Thermal magnetization of the spin-½ XY antiferromagnet in a field on the square lattice with two types of bond at T = 8

The infinite square lattice has sites A and B in each cell (x,y). With a bare letter meaning cell 0, the bonds of type 1 are the translates of A–A(0,1), A–B and B–B(0,1); those of type 2 are the translates of A–B(−1,0). Each site has Pauli matrices X, Y, Z, and H is the sum of XᵢXⱼ + YᵢYⱼ over bonds of type 1, 2 XᵢXⱼ + 2 YᵢYⱼ over bonds of type 2 and −3 Zᵢ over sites. Bound ⟨Z₁⟩, where spin 1 is on A, in any equilibrium state at temperature T = 8 that has all of H's symmetries.

Bounds are rounded outwards (lower ones down, upper ones up), unless marked "about". Gaps come from the printed numbers.

In equilibrium no local operator a can lower the free energy, which gives the energy–entropy balance ⟨a†[H,a]⟩/T ≥ ⟨a†a⟩ ln(⟨a†a⟩/⟨aa†⟩). The right side is convex, and so at least its tangent (1 + t)⟨a†a⟩ − c⟨aa†⟩ whenever c ≥ eᵗ.

Number the nearby sites 2 = B(−1,0), 3 = A(0,1), 4 = A(0,−1), 5 = B, 6 = A(−1,0), 7 = B(−1,1), 8 = B(−1,−1). Then [H, X₁] = −2iZ₁Y₃ − 2iZ₁Y₄ − 2iZ₁Y₅ − 4iZ₁Y₂ − 6iY₁ and [H, Z₁] = −2iY₁X₃ − 2iY₁X₄ + 2iX₁Y₃ + 2iX₁Y₄ − 2iY₁X₅ + 2iX₁Y₅ − 4iY₁X₂ + 4iX₁Y₂, and so on. Symmetry, with complex conjugation, reduces the averages needed below to m₁ = ⟨Z₁⟩, m₂ = ⟨Z₁Z₂⟩, m₃ = ⟨X₁X₅⟩, m₄ = ⟨X₁X₃⟩, m₅ = ⟨X₁Z₂X₅⟩, m₆ = ⟨X₁Z₂X₃⟩, m₇ = ⟨X₁X₂⟩, m₈ = ⟨Z₁X₂X₅⟩, m₉ = ⟨Z₁X₂X₃⟩ and m₁₀ = ⟨Z₁Z₃⟩. Each inequality is scaled to whole numbers.

For a lower bound:
a = X₁X₂ + iX₁Y₂ + iY₁X₂ − Y₁Y₂ has ⟨a†a⟩ = 4 − 8m₁ + 4m₂, ⟨aa†⟩ = 4 + 8m₁ + 4m₂ and ⟨a†[H,a]⟩ = −48 + 96m₁ − 48m₂ − 16m₃ − 32m₄ + 16m₅ + 32m₆, and with t = 1/2, c = 5/3 gives −8 + 56m₁ − 8m₂ − 3m₃ − 6m₄ + 3m₅ + 6m₆ ≥ 0.
a = X₂ + iY₂ + Z₁X₂ + iZ₁Y₂ has ⟨a†a⟩ = 4 − 4m₂, ⟨aa†⟩ = 4 + 8m₁ + 4m₂ and ⟨a†[H,a]⟩ = −24 + 24m₂ − 16m₃ − 32m₄ − 32m₇, and with t = 1, c = 11/4 gives 11m₁ + 11m₂ − m₃ − 2m₄ − 2m₇ ≥ 0.
The positive operator (1 − Z₂)(1 + X₁X₃) gives 1 − m₁ + m₄ − m₆ ≥ 0.
The positive operator (1 − Z₂)(1 + X₁X₅) gives 1 − m₁ + m₃ − m₅ ≥ 0.
Added with weights 3, 2, 18, 9, these make 3 + 163m₁ − 2m₂ − 2m₃ − 4m₄ − 4m₇ ≥ 0. As no m exceeds 1 in size, m₁ ≥ −15/163, about −0.092.

For an upper bound:
a = X₂ − iY₂ − X₁ + iY₁ has ⟨a†a⟩ = 4 + 4m₁ − 4m₇, ⟨aa†⟩ = 4 − 4m₁ − 4m₇ and ⟨a†[H,a]⟩ = 24 + 8m₁ − 16m₂ − 8m₃ − 16m₄ − 40m₇ − 8m₈ − 16m₉, and with t = 1, c = 11/4 gives 6 − 18m₁ − 2m₂ − m₃ − 2m₄ − 8m₇ − m₈ − 2m₉ ≥ 0.
a = X₂ − iY₂ + X₁ − iY₁ has ⟨a†a⟩ = 4 + 4m₁ + 4m₇, ⟨aa†⟩ = 4 − 4m₁ + 4m₇ and ⟨a†[H,a]⟩ = 24 + 40m₁ + 16m₂ − 8m₃ − 16m₄ + 8m₇ + 8m₈ + 16m₉, and with t = 3/2, c = 9/2 gives 11 − 23m₁ + 2m₂ − m₃ − 2m₄ + 9m₇ + m₈ + 2m₉ ≥ 0.
The positive operator (1 + X₁X₃)(1 + Y₁Y₃) gives 1 + 2m₄ − m₁₀ ≥ 0.
The positive operator (1 − Z₃)(1 − Z₁) gives 1 − 2m₁ + m₁₀ ≥ 0.
Added with weights 7, 6, 13, 13, these make 134 − 290m₁ − 2m₂ − 13m₃ − 2m₇ − m₈ − 2m₉ ≥ 0. As no m exceeds 1 in size, m₁ ≤ 77/145, about 0.531.

Imposing this for every a on k connected sites, at 12 equally spaced t up to ±1.375, with stationarity and positive density matrices on k + 1 sites, is a semidefinite program. Gaps are relative to the last interval's midpoint, 0.315.
k | shapes of k sites | unknown averages | m₁ ≥ | m₁ ≤ | gap | time
1 | 1 | 7 | −0.120 | 0.518 | 203% | 0.1 s
2 | 3 | 30 | 0.190 | 0.416 | 72% | 0.4 s
3 | 4 | 239 | 0.239 | 0.390 | 48% | 8 s

At k = 3, the range is [−1.000, 1.000] without the balance inequalities, [0.236, 0.623] with only the negative t, [0.202, 0.390] with only the positive t, and [0.234, 0.400] with four t up to ±1.125. Leaving out stationarity changes neither end by as much as 0.001. At other temperatures, with the t spaced to suit, it is [0.088, 0.097] at T = 32, [0.160, 0.198] at T = 16, [0.234, 0.629] at T = 4 and [0.180, 0.783] at T = 2.